Choosing operators to bound an ionization energy: one B=C bond of the molecule C=BC with its C1–B–C3 angle at 180°

The molecule C₂H₅B (SMILES C=BC, with its heavy atoms numbered from the left), with its C1–B–C3 angle set to 180°. Bond lengths in Å: C1–B 1.38. We keep 4 electrons in 4 atom-centred combinations of RHF/6-31G* orbitals, and freeze the other 18. They are 1 = sp(C1→B), 2 = sp(B→C1), 3 = p(C1), 4 = p(B).

Let a_p and b_p remove an up and a down electron from orbital p, and E_pq = a_p†a_q + b_p†b_q. Then H = Σ h_pq E_pq + ½ Σ (pq|rs) (E_pq E_rs − δ_qr E_ps) is defined by these rounded integrals, with h_pq = h_qp and (pq|rs) = (qp|rs) = (rs|pq). Any others are set to zero. That can drop small repulsion integrals, apart from their mean field, which we add to h. With that and the rounding, this H is only a model of the active space. Energies are in millihartree.
h11 = −1918, h22 = −1545, h33 = −1630, h44 = −1357, h12 = −618, h34 = −136
(11|11) = 872, (11|22) = 523, (11|33) = 621, (11|44) = 381, (22|22) = 666, (22|33) = 393, (22|44) = 512, (33|33) = 600, (33|44) = 316, (44|44) = 499
(12|12) = 15, (13|13) = 75, (14|14) = 3, (23|23) = 6, (24|24) = 78, (34|34) = 7
(11|12) = 3, (11|34) = −8, (22|12) = 28, (33|12) = −8, (33|34) = −12, (44|12) = 10, (44|34) = −5
(12|34) = 6, (13|14) = 4, (13|23) = 7, (13|24) = 26, (14|23) = 3, (14|24) = 6, (23|24) = 12

Let E₁ be the lowest energy of this finite-basis H for 4 electrons with total spin 0 (sector 1), and E₂ that for 3 electrons with total spin 1/2 (sector 2), in the same orbitals. To bound E₂ − E₁ we need both energies from both sides. ⟨H⟩ is linear in the moments γ_pq = ⟨E_pq⟩ and Γ(pq|rs) = ⟨E_pq E_rs⟩ − δ_qr γ_ps, the spin-free one- and two-electron reduced density matrices (RDMs). As H is real, we can take the state to be real, with γ_pq = γ_qp and Γ(pq|rs) = Γ(rs|pq) = Γ(qp|sr). Minimizing ⟨H⟩ over all values of the moments that meet a chosen set of necessary conditions is a semidefinite program, and gives a lower bound (the variational 2-RDM method, or bootstrap).

Our operators are the excitations E_pq, the triplet excitations M_pq = √6 b_p†a_q, the singlet pairs S_pq = b_q a_p + b_p a_q, the triplet pairs T_pq = √6 a_q a_p, the hole pairs S† and T†, and c_p = √2 a_p and c†. The square roots only clear fractions. Averaging a state over all directions of its spin leaves γ and Γ unchanged, so we always do so, for trial states too. Then γ and Γ determine the averages of our operators' products. Normal ordering gives
⟨E_pq†E_rs⟩ = δ_pr γ_qs + Γ(qp|rs)
⟨M_pq†M_rs⟩ = 3δ_pr γ_qs − Γ(qp|rs) − 2Γ(qs|rp)
⟨S_pq†S_rs⟩ = Γ(pr|qs) + Γ(ps|qr)
For holes, add 2δ_pq w_rs + 2δ_rs w_pq − δ_ps w_rq − δ_rq w_ps to each Γ(pq|rs), where w = δ − γ.

The N-representability conditions that we impose are:
- Sum rules, two for the number of electrons and one for the total spin: in sector 1, Σ γ_pp = 4, Σ_r Γ(pq|rr) = 3γ_pq and Σ_r Γ(pr|rq) = 0, and in sector 2, Σ γ_pp = 3, Σ_r Γ(pq|rr) = 2γ_pq and Σ Γ(pq|qp) = 0.
- Box bounds: 0 ≤ γ_pp ≤ 2, 0 ≤ Γ(pp|qq) ≤ 4, and any other γ is within ±1 and Γ within ±2.
- ⟨A†A⟩ ≥ 0 for each single operator A above.
- The square O†O has ⟨O†O⟩ ≥ 0 for every real combination O of the operators in a chosen basis, so that their moment matrix ⟨A†B⟩ is positive semidefinite. It has a block for each type of operator, and the constant 1 counts as type E. Complete blocks give the P (S, T), Q (S†, T†) and G (E, M) conditions.

This H is small enough to diagonalize, so we do that first. To make a trial state for each sector, we take the main kets of its exact lowest state, and optimize and round their amplitudes. Each trial state, which we don't normalize, gives an upper bound. In its kets, pq creates the singlet pair a_p†b_q† + a_q†b_p†, pp creates a_p†b_p†, and a lone p creates a_p†.
ψ₁ = 50|11 34⟩ + 50|12 34⟩ + 45|12 33⟩ + 42|22 33⟩ + 40|11 33⟩ + 37|22 34⟩ + 33|11 44⟩ + 26|12 44⟩ + 17|22 44⟩ + 4|13 24⟩ − 2|11 22⟩
Its energy is U₁ ≈ −5124.836, and its correlation energy, counted from the determinant of its most occupied natural orbitals, is 36. The orbitals hold 1.11, 0.89, 1.17 and 0.83 electrons.

ψ₂ = 100|12 3⟩ + 97|11 3⟩ + 81|22 3⟩ + 73|11 4⟩ + 62|12 4⟩ + 42|22 4⟩ + 3|13 2⟩ − 3|44 3⟩ + 2|24 1⟩
Its energy is U₂ ≈ −4797.164, and its correlation energy, counted from the determinant of its most occupied natural orbitals, is 13.0. The orbitals hold 1.13, 0.87, 0.71 and 0.29 electrons. We also solve each sector with complete blocks beforehand, and use those bounds and the exact energies to decide when to stop.

Each sector's gap is its U minus its lower bound, a gain is a rise of that bound, and the window on E₂ − E₁ is the sum of the two gaps. We use one basis for both sectors. We start with the operators that come nearest to annihilating ψ₁:
Block T: T12, T34
Block T†: T12†, T34†
The bounds are then −6586 and −6287.

At each step we look for single operators or groups of up to three that would rule out either sector's minimizer, and shortlist them by cheap estimates that use the trial states. We try each candidate by solving both sectors again, and keep the one that narrows the window most per operator. Those that we show or work through are picked afterwards: the winner, the best for each sector alone, and a sample that favours the better ones. We give each with the lowest eigenvalue that its block would have at each sector's minimizer. It can gain only where that is negative. Choices are made before rounding, and ties or very near ties are broken arbitrarily. Gains, losses and computed bounds follow from the rounded gaps, so a very small gain or loss shows as zero. Moments, matrix entries, weights and other diagnostics are each rounded from unrounded values, so they can disagree in the last digits, or show as zero when small. Numbers are computed in floating point unless they are called proved. Proved bounds are rounded outwards, and their differences come from the printed numbers. By the minimizer we mean the optimal moments, taken near their analytic centre if they aren't unique.

Step 1. The gaps are 1461 and 1490. We try 14 candidates, and show 8.
The minimizer in sector 2 has Γ(12|22) = −2 (0.42 in ψ₂; coefficient 56 in ⟨H⟩, counting every term with this moment) and Γ(14|24) = −2 (−0.01 in ψ₂; coefficient 12 in ⟨H⟩). For A = S12†, B = S22† and C = S44†,
⟨A†A⟩ = 2 − γ11 − γ22 + Γ(11|22) + Γ(12|21) = 1
⟨A†B⟩ = −2γ12 + 2Γ(12|22) = −6, ⟨B†B⟩ = 4 − 4γ22 + 2Γ(22|22) = 2
⟨A†C⟩ = 2Γ(14|24) = −4, ⟨B†C⟩ = 2Γ(24|24) = −4, ⟨C†C⟩ = 4 − 4γ44 + 2Γ(44|44) = 0
So O = A + 0.9B + 0.9C has ⟨O†O⟩ = −22, against 2.2 in ψ₂.
add | eigenvalue in sector 1 | in sector 2 | gain in sector 1 | in sector 2
M14, M32 | −6.0 | −6.0 | 115 | 114
M21, M22 | −7.6 | −7.1 | 71 | 91
M23, M24 | −7.6 | −7.6 | 78 | 52
M23, M41 | −6.0 | −6.0 | 115 | 114
S22, S44 | −4.0 | −4.0 | 156 | 156
S11†, S33† | −4.0 | −3.1 | 150 | 132
S12†, S22†, S44† | −8.7 | −8.3 | 251 | 226
S22†, S44† | −4.0 | −3.1 | 156 | 114
We keep S12†, S22† and S44†.

Step 2. The gaps are 1210 and 1264. We try 9 candidates, and show 7.
The minimizer in sector 2 has Γ(23|24) = −2 (0.00 in ψ₂; coefficient 24 in ⟨H⟩) and Γ(14|23) = −2 (0.00 in ψ₂; coefficient 6 in ⟨H⟩). For A = S34†, B = S12† and C = S22†,
⟨A†A⟩ = 2 − γ33 − γ44 + Γ(33|44) + Γ(34|43) = 1.36
⟨A†B⟩ = Γ(13|24) + Γ(14|23) = −4, ⟨B†B⟩ = 2 − γ11 − γ22 + Γ(11|22) + Γ(12|21) = 0.98
⟨A†C⟩ = 2Γ(23|24) = −4, ⟨B†C⟩ = −2γ12 + 2Γ(12|22) = −1.64, ⟨C†C⟩ = 4 − 4γ22 + 2Γ(22|22) = 2.77
So O = A + 0.9B + 0.7C has ⟨O†O⟩ = −11, against 1.1 in ψ₂.
add | eigenvalue 1 | eigenvalue 2 | gain 1 | gain 2
E13, E31, E42 | −3.0 | −3.9 | 274 | 324
M14, M32 | −6.0 | −6.0 | 115 | 114
S11, S33 | −4.0 | −4.0 | 150 | 150
S11† | −5.9 | −5.8 | 60 | 45
S11†, S33† | −10 | −10 | 262 | 229
S33† | −6.7 | −6.9 | 53 | 53
S34† | −4.7 | −5.4 | 108 | 154
We keep S34†, which puts a singlet pair into p(C1) and p(B).

The dual solution is a certificate: it writes ⟨H⟩ as the bound plus nonnegative terms, such as weighted squares. A term's slack is its value in ψ, so the slacks add up to the gap and show where the bound, or ψ, falls short. In a tight certificate, an operator's square can therefore have a large weight only if the operator nearly annihilates ψ. A certificate's split into squares isn't unique, so squares that we quote in different places can come from different splits.

Step 3. The gaps are 1102 and 1110. We try 9 candidates, and show 4.
Sector 1. Slack in each block or other part of the certificate, leaving out any that rounds to zero: box bounds 683, single operators 235, S† 184.
Sector 1. The off-diagonal moments that lower the minimizer's energy most, relative to ψ₁, are Γ(13|13) = −2 (−0.01 in ψ₁; coefficient 75 in ⟨H⟩), Γ(13|24) = −2.00 (0.01 in ψ₁; coefficient 52 in ⟨H⟩) and Γ(13|42) = −2 (−0.47 in ψ₁; coefficient 52 in ⟨H⟩).
Sector 2. Slack by part: box bounds 885, single operators 126, S† 99.
Sector 2. Terms with most slack, taking at most one from each block: 298(1 − γ34) has 164; 75(2 + Γ(13|13)) has 150.
Sector 2. Off the diagonal, the energy is lowered most by Γ(13|13) = −2 (0.00 in ψ₂; coefficient 75 in ⟨H⟩), γ34 = 1 (0.45 in ψ₂; coefficient −272 in ⟨H⟩) and Γ(13|42) = −2 (−0.23 in ψ₂; coefficient 52 in ⟨H⟩).
The minimizer in sector 1 has Γ(13|24) = −2.00 (0.01 in ψ₁; coefficient 52 in ⟨H⟩), Γ(13|13) = −2 (−0.01 in ψ₁; coefficient 75 in ⟨H⟩), Γ(13|42) = −2 (−0.47 in ψ₁; coefficient 52 in ⟨H⟩), γ11 = 1, γ22 = 1, γ33 = 1.00, Γ(13|31) = 0.00 and Γ(24|42) = 0. For O = E13 + E31 + E42,
⟨O†O⟩ = [γ33 + Γ(13|31)] + [γ11 + Γ(13|31)] + [γ22 + Γ(24|42)] + 2Γ(13|13) + 2Γ(13|24) + 2Γ(13|42) = 1.00 + 1.00 + 1.00 − 4.00 − 4.00 − 4.00 = −9.00, against 0.53 in ψ₁.
add | eigenvalue 1 | eigenvalue 2 | gain 1 | gain 2
E13, E24 | −1.0 | −1.7 | 52 | 88
E13, E31, E42 | −3.0 | −3.1 | 216 | 216
S11†, S33† | −10 | −11 | 305 | 241
S33† | −6.9 | −7.1 | 81 | 58
We keep S11† and S33†. The new certificate in sector 1 has S11† in the square of S11† + 0.23 S33† − 0.08 S12† + 0.05 S22† + …, with weight 81, and its cross terms with S11† supply all of the coefficient 75 of Γ(13|13) in ⟨H⟩.

Step 4. The gaps are 797 and 869. We try 15 candidates, and show 10.
Sector 1. Terms with most slack: the square of S44† + 0.9 S33† + 0.79 S11† − 0.47 S34† + … with weight 25 has 158; 52(2 + Γ(13|42)) has 80.
The minimizer in sector 1 has Γ(13|42) = −2 (−0.47 in ψ₁; coefficient 52 in ⟨H⟩) and Γ(12|43) = −2 (1.00 in ψ₁; coefficient 12 in ⟨H⟩). For A = M34, B = M12 and C = M22,
⟨A†A⟩ = 3γ44 − 2Γ(33|44) − Γ(34|43) = 0.10
⟨A†B⟩ = −Γ(12|43) − 2Γ(13|42) = 6, ⟨B†B⟩ = 3γ22 − 2Γ(11|22) − Γ(12|21) = 0
⟨A†C⟩ = −Γ(22|34) − 2Γ(23|42) = 5.35, ⟨B†C⟩ = −3Γ(12|22) = −3.42, ⟨C†C⟩ = 3γ22 − 3Γ(22|22) = 2.97
So O = A − 0.9B − 0.7C has ⟨O†O⟩ = −21, against 0.7 in ψ₁.
add | eigenvalue 1 | eigenvalue 2 | gain 1 | gain 2
E13, E24 | −1.0 | −1.3 | 52 | 66
E31, E42 | −1.0 | −1.2 | 53 | 64
M12, M22, M34 | −9.2 | −7.6 | 232 | 150
M12, M34 | −6.0 | −4.9 | 99 | 64
M13, M23, M24 | −8.9 | −10 | 121 | 109
M14, M32 | −2.9 | −1.5 | 56 | 22
M23, M24 | −6.3 | −7.5 | 60 | 58
M31, M41, M42 | −8.4 | −10 | 135 | 143
S14, S23, S24 | −5.3 | −7.4 | 109 | 149
S14†, S23†, S24† | −6.7 | −8.3 | 159 | 173
We keep M12, M22 and M34. The operator M22 + 1.1 M12 puts an electron into the bonding combination of sp(B→C1) and sp(C1→B), φ2 + 1.1φ1 (where φ_p is orbital p), which already holds 1.99 electrons. So its square averages to only 0.045 in ψ₁, against 1.6 for M22 alone. The new certificate in sector 1 has M22 in the square of M12 + 0.65 M22 − 0.14 M34, with weight 88.

Step 5. The gaps are 565 and 719. We try 13 candidates, and show 8.
Sector 2. Slack by part: box bounds 413, single operators 115, M 11, S† 180.
Sector 2. Terms with most slack: 306(1 − γ34) has 168; the square of S44† + 0.68 S11† + 0.62 S22† − 0.49 S12† + … with weight 17 has 113.
The minimizer in sector 1 has Γ(14|32) = −2 (−0.45 in ψ₁; coefficient 6 in ⟨H⟩), Γ(12|34) = −2 (0.84 in ψ₁; coefficient 12 in ⟨H⟩), γ11 = 0.90, γ44 = 1.08, Γ(11|22) = 0.64, Γ(12|21) = 0.61, Γ(33|44) = 1.24 and Γ(34|43) = 0.66. For O = M34 − 0.9 M21,
⟨O†O⟩ = [3γ44 − 2Γ(33|44) − Γ(34|43)] + 0.81[3γ11 − 2Γ(11|22) − Γ(12|21)] + 1.8[Γ(12|34) + 2Γ(14|32)] = 0.10 + 0.66 − 10.80 = −10.04, against 1.9 in ψ₁.
add | eigenvalue 1 | eigenvalue 2 | gain 1 | gain 2
E11, E12, E44 | −2.3 | −2.9 | 147 | 169
M11 | −3.4 | −1.5 | 90 | 27
M21 | −6.0 | −4.7 | 84 | 48
M21, M44 | −6.5 | −8.4 | 151 | 87
M32, M41 | −6.0 | −6.0 | 36 | 36
M33 | −1.1 | −1.7 | 3 | 18
M41, M42 | −3.8 | −7.7 | 81 | 115
S14†, S24† | −1.6 | −3.9 | 40 | 48
We keep M21, which moves an electron from sp(C1→B) to sp(B→C1) and flips its spin. The operator M21 − 1.1 M22 takes an electron from the antibonding combination of sp(C1→B) and sp(B→C1), φ1 − 1.1φ2, which holds only 0.012 electrons. So its square averages to only 0.038 in ψ₁, against 1.7 for M21 alone. The new certificate in sector 1 has M21 in the square of M22 − 0.87 M21 + 0.22 M12 + 0.03 M34, with weight 60, and its cross terms with M21 supply −313 of the coefficient −1236 of γ12 in ⟨H⟩.

Step 6. The gaps are 481 and 671. We try 11 candidates, and show 5.
Sector 1. Slack by part: box bounds 119, single operators 228, M 13, S† 121.
Sector 1. Terms with most slack: the square of S44† + 0.4 S33† + 0.33 S22† + 0.14 S11† + … with weight 49 has 108; the square of M32 with weight 103 has 101; the square of M41 with weight 45 has 81.
Sector 1. Off the diagonal, the energy is lowered most by Γ(13|42) = −1.26 (−0.47 in ψ₁; coefficient 52 in ⟨H⟩), Γ(13|24) = −0.72 (0.01 in ψ₁; coefficient 52 in ⟨H⟩) and Γ(12|34) = −2 (0.84 in ψ₁; coefficient 12 in ⟨H⟩).
The minimizer in sector 2 has Γ(14|42) = −2 (−0.14 in ψ₂; coefficient 12 in ⟨H⟩), Γ(12|44) = −1.46 (0.28 in ψ₂; coefficient 20 in ⟨H⟩), γ11 = 0.80, γ22 = 0.70, γ44 = 0.80, Γ(11|22) = 0.25, Γ(12|12) = 0.22, Γ(12|21) = 0.25 and Γ(44|44) = 0. For O = M44 − 0.8 M12 − 0.8 M21,
⟨O†O⟩ = [3γ44 − 3Γ(44|44)] + 0.64[3γ22 − 2Γ(11|22) − Γ(12|21)] + 0.64[3γ11 − 2Γ(11|22) − Γ(12|21)] + 3.2[Γ(12|44) + 2Γ(14|42)] − 3.84Γ(12|12) = 2.40 + 0.86 + 1.06 − 17.47 − 0.84 = −13.99, against 1.0 in ψ₂.
add | eigenvalue 1 | eigenvalue 2 | gain 1 | gain 2
E31, E41 | −1.6 | −1.4 | 33 | 11
M41, M42 | −1.0 | −6.9 | 31 | 107
M44 | −2.5 | −6.7 | 67 | 39
S12, S34, S44 | −1.3 | −1.8 | 77 | 100
S14, S24 | −0.61 | −3.0 | 2 | 41
We keep M44, which flips the spin in p(B). The operator M44 + 1.2 M34 puts an electron into the bonding combination of p(B) and p(C1), φ4 + 1.2φ3, which already holds 1.95 electrons. So its square averages to only 0.22 in ψ₁, against 1.9 for M44 alone. The new certificate in sector 1 has M44 in the square of M34 + 0.81 M44 + 0.16 M22 + 0.04 M12 + …, with weight 68.

Step 7. The gaps are 414 and 632. We try 8 candidates.
The minimizer in sector 2 has Γ(12|44) = −1.38 (0.28 in ψ₂; coefficient 20 in ⟨H⟩), Γ(11|44) = 1.38 (0.36 in ψ₂), γ11 = 0.82, γ12 = 1, γ22 = 0.68, Γ(14|41) = −0.32, Γ(14|42) = 1.13, Γ(22|44) = 0 and Γ(24|42) = 0. For O = M41 − 0.8 M42,
⟨O†O⟩ = [3γ11 − 2Γ(11|44) − Γ(14|41)] + 0.64[3γ22 − 2Γ(22|44) − Γ(24|42)] − 1.6[3γ12 − 2Γ(12|44) − Γ(14|42)] = 0.02 + 1.31 − 7.41 = −6.08, against 0.25 in ψ₂.
add | eigenvalue 1 | eigenvalue 2 | gain 1 | gain 2
M11 | −0.62 | −1.9 | 2 | 60
M23, M24 | −2.1 | −4.7 | 16 | 15
M33 | −0.37 | −2.2 | 2 | 22
M41, M42 | −1.8 | −3.7 | 63 | 81
M43 | −0.40 | −0.94 | 4 | 8
T13, T14 | −2.3 | −3.2 | 17 | 15
T13, T23 | −2.0 | −3.4 | 66 | 52
T14†, T24† | −2.0 | −3.4 | 66 | 66
We keep M41 and M42. The operator M41 − 1.1 M42 takes an electron from the antibonding combination of sp(C1→B) and sp(B→C1), φ1 − 1.1φ2, which holds only 0.009 electrons. So its square averages to only 0.041 in ψ₂, against 2.8 for M41 alone. The new certificate in sector 2 has M41 in the square of M41 − 0.41 M42, with weight 24.

Step 8. The gaps are 351 and 551. We try 16 candidates, and show 6.
The minimizer in sector 1 has Γ(13|24) = −0.55 (0.01 in ψ₁; coefficient 52 in ⟨H⟩), Γ(11|44) = 2.01 (0.97 in ψ₁), Γ(22|33) = 1.88 (1.10 in ψ₁), γ11 = 1.04, γ33 = 0.96, Γ(14|23) = −0.55, Γ(14|41) = −1.04 and Γ(23|32) = −0.91. For O = M23 − M41,
⟨O†O⟩ = [3γ33 − 2Γ(22|33) − Γ(23|32)] + [3γ11 − 2Γ(11|44) − Γ(14|41)] + 2[2Γ(13|24) + Γ(14|23)] = 0.03 + 0.14 − 3.30 = −3.13, against 3.7 in ψ₁.
add | eigenvalue 1 | eigenvalue 2 | gain 1 | gain 2
M13 | −0.73 | −0.073 | 10 | 0
M23 | −2.1 | −1.6 | 27 | 18
M31 | −1.4 | −1.0 | 7 | 4
M31, M32 | −4.6 | −7.7 | 118 | 108
S13†, S23† | −0.49 | −2.4 | 23 | 35
T13†, T23†, T24† | −5.0 | −5.2 | 65 | 24
We keep M31 and M32. The operator M31 − 1.1 M32 takes an electron from the antibonding combination of sp(C1→B) and sp(B→C1), φ1 − 1.1φ2, which holds only 0.012 electrons. So its square averages to only 0.037 in ψ₁, against 1.5 for M31 alone. The new certificate in sector 1 has M31 in the square of M32 − 0.42 M31 − 0.09 M42 + 0.04 M41, with weight 89, and its cross terms with M31 supply −222 of the coefficient −1236 of γ12 in ⟨H⟩.

Step 9. The gaps are 233.2 and 443. We try 14 candidates, and show 7.
Sector 1. Slack by part: box bounds 4, single operators 76, M 77, S† 76.
The minimizer in sector 2 has Γ(22|34) = −0.47 (0.38 in ψ₂; coefficient 0 in ⟨H⟩) and γ34 = 1 (0.45 in ψ₂; coefficient −272 in ⟨H⟩). For A = M23, B = M24 and C = M41,
⟨A†A⟩ = 3γ33 − 2Γ(22|33) − Γ(23|32) = 0.02
⟨A†B⟩ = 3γ34 − 2Γ(22|34) − Γ(23|42) = 3.12, ⟨B†B⟩ = 3γ44 − 2Γ(22|44) − Γ(24|42) = 2.12
⟨A†C⟩ = −2Γ(13|24) − Γ(14|23) = 1.79, ⟨B†C⟩ = −3Γ(14|24) = −1.76, ⟨C†C⟩ = 3γ11 − 2Γ(11|44) − Γ(14|41) = 1.23
So O = A − 0.8B − 0.7C has ⟨O†O⟩ = −7.5, against 1.7 in ψ₂.
add | eigenvalue 1 | eigenvalue 2 | gain 1 | gain 2
M14 | −2.7 | −2.5 | 33.1 | 34
M23 | −2.8 | −2.9 | 53.4 | 41
M23, M24 | −4.5 | −5.6 | 101.6 | 93
M24 | −2.1 | −2.5 | 42.4 | 48
M33 | −0.39 | −5.1 | 22.4 | 40
S22, S34, S44 | −0.86 | −2.0 | 26.3 | 79
c3, c4 | −0.023 | −0.33 | 0.6 | 87
We keep M23 and M24. To see why M24 and M23 go together, note that M24|12 34⟩ = M23|12 33⟩. These kets have amplitudes 50 and 45 in ψ₁, so they cancel in M24 − 1.1 M23. Its square averages to 0.25 in ψ₁, against 1.5 for M24 alone. The new certificate in sector 1 has M23 in the square of M23 − 0.57 M24 + 0.11 M31 − 0.08 M41 + …, with weight 59, and its cross terms with M23 supply −201 of the coefficient −272 of γ34 in ⟨H⟩.

Step 10. The gaps are 131.6 and 350. We try 12 candidates, and show 7.
The minimizer in sector 2 has Γ(13|41) = 2 (−0.26 in ψ₂; coefficient 8 in ⟨H⟩), γ11 = 0.88, γ44 = 0.74, Γ(11|11) = 0.18, Γ(11|34) = −0.47, Γ(33|44) = 0.48 and Γ(34|43) = 0.37. For O = M34 + 0.8 M11,
⟨O†O⟩ = [3γ44 − 2Γ(33|44) − Γ(34|43)] + 0.64[3γ11 − 3Γ(11|11)] − 1.6[Γ(11|34) + 2Γ(13|41)] = 0.89 + 1.34 − 5.65 = −3.42, against 1.9 in ψ₂.
add | eigenvalue 1 | eigenvalue 2 | gain 1 | gain 2
M11 | −0.56 | −3.4 | 15.1 | 126
M11, M33 | −0.92 | −4.9 | 15.1 | 180
M13 | −0.84 | −1.0 | 16.8 | 17
M33 | −0.50 | −4.5 | 15.1 | 72
M43 | −0.59 | −1.8 | 8.4 | 27
S13, S23 | −0.26 | −1.6 | 13.6 | 78
T13†, T23† | −0.20 | −3.0 | 3.8 | 63
We keep M11, which flips the spin in sp(C1→B). Note that M11|12 3⟩ = −M21|11 3⟩. These kets have amplitudes 100 and 97 in ψ₂, so they cancel in M11 + M21. Its square averages to 0.020 in ψ₂, against 1.6 for M11 alone. The new certificate in sector 2 has M11 in the square of M21 + 0.83 M11 − 0.66 M22 − 0.63 M12 + …, with weight 131, and its cross terms with M11 supply −414 of the coefficient −1236 of γ12 in ⟨H⟩.

Step 11. The gaps are 116.5 and 224.4. We try 12 candidates, and show 9.
Sector 1. Slack by part: single operators 4, M 105, S† 8.
The minimizer in sector 2 has Γ(14|32) = 0.37 (−0.21 in ψ₂; coefficient 6 in ⟨H⟩) and Γ(11|44) = 0.81 (0.36 in ψ₂). For A = M14 and B = M23,
⟨A†A⟩ = 3γ44 − 2Γ(11|44) − Γ(14|41) = 0
⟨A†B⟩ = −2Γ(12|34) − Γ(14|32) = −1.13, ⟨B†B⟩ = 3γ33 − 2Γ(22|33) − Γ(23|32) = 0.65
So O = A + 0.8B has ⟨O†O⟩ = −1.4, against 0.10 in ψ₂.
add | eigenvalue 1 | eigenvalue 2 | gain 1 | gain 2
E11, E12, E44 | −0.45 | −0.11 | 62.1 | 1.2
E11, E22, E44 | −0.46 | −0.075 | 18.7 | 2.2
E23, E24 | −0.14 | −0.93 | 2.7 | 26.1
M13 | −0.17 | −0.80 | 3.5 | 26.6
M14 | −0.51 | −1.0 | 13.7 | 61.0
M43 | −0.36 | −2.9 | 18.2 | 30.9
S23, S24 | −0.089 | −0.89 | 2.6 | 45.2
T13†, T23† | −0.38 | −2.0 | 9.9 | 28.1
T14†, T24† | −0.37 | 0.29 | 12.9 | 0.0
We keep M14, which moves an electron from p(B) to sp(C1→B) and flips its spin. Note that M14|12 4⟩ = −M24|11 4⟩ and M14|24 1⟩ = M24|11 4⟩. In ψ₂, |12 4⟩, |24 1⟩ and |11 4⟩ have amplitudes 62, 2 and 73, so they cancel in M14 + 0.82 M24. Its square averages to 0.0065 in ψ₂, against 0.32 for M14 alone. The new certificate in sector 2 has M14 in the square of M14 + 0.39 M24 + 0.23 M23 − 0.06 M32 + …, with weight 89, and its cross terms with M14 supply 21 of the coefficient 52 of Γ(13|24) in ⟨H⟩.

Step 12. The gaps are 102.8 and 163.4. We try 11 candidates, and show 8.
The minimizer in sector 1 has Γ(33|33) = 0.20 (0.55 in ψ₁), Γ(33|34) = 0.55, Γ(33|44) = 0.78 and Γ(34|43) = 0.78. For O = S33 − 0.6 S34,
⟨O†O⟩ = 2Γ(33|33) + 0.36[Γ(33|44) + Γ(34|43)] − 2.4Γ(33|34) = 0.40 + 0.56 − 1.32 = −0.36, against 0.15 in ψ₁.
add | eigenvalue 1 | eigenvalue 2 | gain 1 | gain 2
E12, E22, E33 | −0.46 | −0.069 | 44.2 | 2.0
E13, E23, E24 | −0.16 | −1.4 | 7.4 | 32.6
M13 | −0.40 | −2.0 | 28.6 | 53.2
M33 | 0 | −2.1 | 0.0 | 19.0
M43 | −0.52 | −1.8 | 27.8 | 27.6
S33, S34 | −0.26 | −1.2 | 16.7 | 29.9
T13, T23 | −0.41 | −0.11 | 16.2 | 0.7
T13†, T23† | −0.13 | −1.4 | 2.2 | 11.7
We keep M13, which moves an electron from p(C1) to sp(C1→B) and flips its spin. Note that M13|12 3⟩ = −M23|11 3⟩. These kets have amplitudes 100 and 97 in ψ₂, so they cancel in M13 + M23. Its square averages to 0.017 in ψ₂, against 1.0 for M13 alone. The new certificate in sector 2 has M13 in the square of M13 − 0.85 M14 + 0.75 M23 − 0.64 M42 + …, with weight 26, and its cross terms with M13 supply −134 of the coefficient −272 of γ34 in ⟨H⟩.

Step 13. The gaps are 74.2 and 110.2. We try 10 candidates, and show 5.
The minimizer in sector 2 has Γ(13|42) = −1.07 (−0.23 in ψ₂; coefficient 52 in ⟨H⟩) and Γ(13|32) = 0.56 (−0.35 in ψ₂; coefficient 14 in ⟨H⟩). For A = M34, B = M12 and C = M33,
⟨A†A⟩ = 3γ44 − 2Γ(33|44) − Γ(34|43) = 0.78
⟨A†B⟩ = −Γ(12|43) − 2Γ(13|42) = 0.76, ⟨B†B⟩ = 3γ22 − 2Γ(11|22) − Γ(12|21) = 0.95
⟨A†C⟩ = 3γ34 − 3Γ(33|34) = 1.74, ⟨B†C⟩ = −Γ(12|33) − 2Γ(13|32) = −1.46, ⟨C†C⟩ = 3γ33 − 3Γ(33|33) = 2.20
So O = A − 0.9B − 0.8C has ⟨O†O⟩ = −3.3, against 0.92 in ψ₂.
add | eigenvalue 1 | eigenvalue 2 | gain 1 | gain 2
E22, E33, E34 | −0.26 | −0.32 | 33.8 | 27.4
M33 | 0 | −1.8 | 0.0 | 41.5
M43 | −0.23 | −2.7 | 7.1 | 46.0
S33, S44 | 0.088 | −1.3 | 0.0 | 23.6
T13, T23 | −0.30 | 0 | 8.6 | 0.0
We keep M43, which moves an electron from p(C1) to p(B) and flips its spin. Note that M44|12 4⟩ = M43|12 3⟩. These kets have amplitudes 62 and 100 in ψ₂, so they cancel in M44 − 0.62 M43. Its square averages to 0.015 in ψ₂, against 0.87 for M44 alone. The new certificate in sector 2 has M43 in the square of M22 + 0.98 M43 − 0.67 M44 − 0.66 M21 + …, with weight 12, and its cross terms with M43 supply 31 of the coefficient 52 of Γ(13|42) in ⟨H⟩.

With 21 operators added, the gaps are 67.1 and 64.2. We stop here to keep the program small. Complete blocks would leave 0.988 and 1.106. This is what each of the earlier choices is now worth:
operators | loss in sector 1 if removed | in sector 2
S12†, S22†, S44† | 0.3 | 10.6
S34† | 0.1 | 48.3
S11†, S33† | 0.3 | 48.3
M12, M22, M34 | 183.9 | 276
M21 | 57.6 | 157.3
M44 | 42.1 | 60.7
M41, M42 | 61.2 | 88.7
M31, M32 | 30.5 | 79.4
M23, M24 | 24.3 | 196.4
M11 | 15.8 | 164.6
M14 | 11.6 | 96.4
M13 | 7.9 | 71.6

The sum-of-squares certificate for the conditions that we chose, rounded to rational numbers and verified in exact arithmetic, proves E₁ ≥ −5192.0. These are some of its main squares:
weight | operator | slack
114 | M22 − 0.47 M21 + 0.37 M12 + 0.34 M44 + … | 3
90 | M41 − 0.8 M42 − 0.1 M23 − 0.09 M13 + … | 11
61 | M23 + 0.81 M13 − 0.08 M31 − 0.03 M42 + … | 8
55 | M21 + 0.88 M11 − 0.29 M43 + 0.18 M44 | 5

The sum-of-squares certificate for the conditions that we chose, rounded to rational numbers and verified in exact arithmetic, proves E₂ ≥ −4861.4. These are some of its main squares:
weight | operator | slack
184 | M12 − 0.4 M11 + 0.35 M22 − 0.04 M34 + … | 2
145 | M21 − 0.54 M22 + 0.47 M11 + 0.07 M44 + … | 3
43 | M32 − 0.74 M31 + 0.23 M13 + 0.2 M24 + … | 6
30 | M41 − 0.99 M42 + 0.41 M24 + 0.36 M13 + … | 4

With the trial states, we have proved −5192.0 ≤ E₁ ≤ −5124.8 and −4861.4 ≤ E₂ ≤ −4797.1, and so 263.4 ≤ E₂ − E₁ ≤ 394.9. In particular, sector 1 is the lower. This holds for this rounded H, and is not a bound for the real molecule. Our earlier diagonalization gave E₂ − E₁ ≈ 327.9.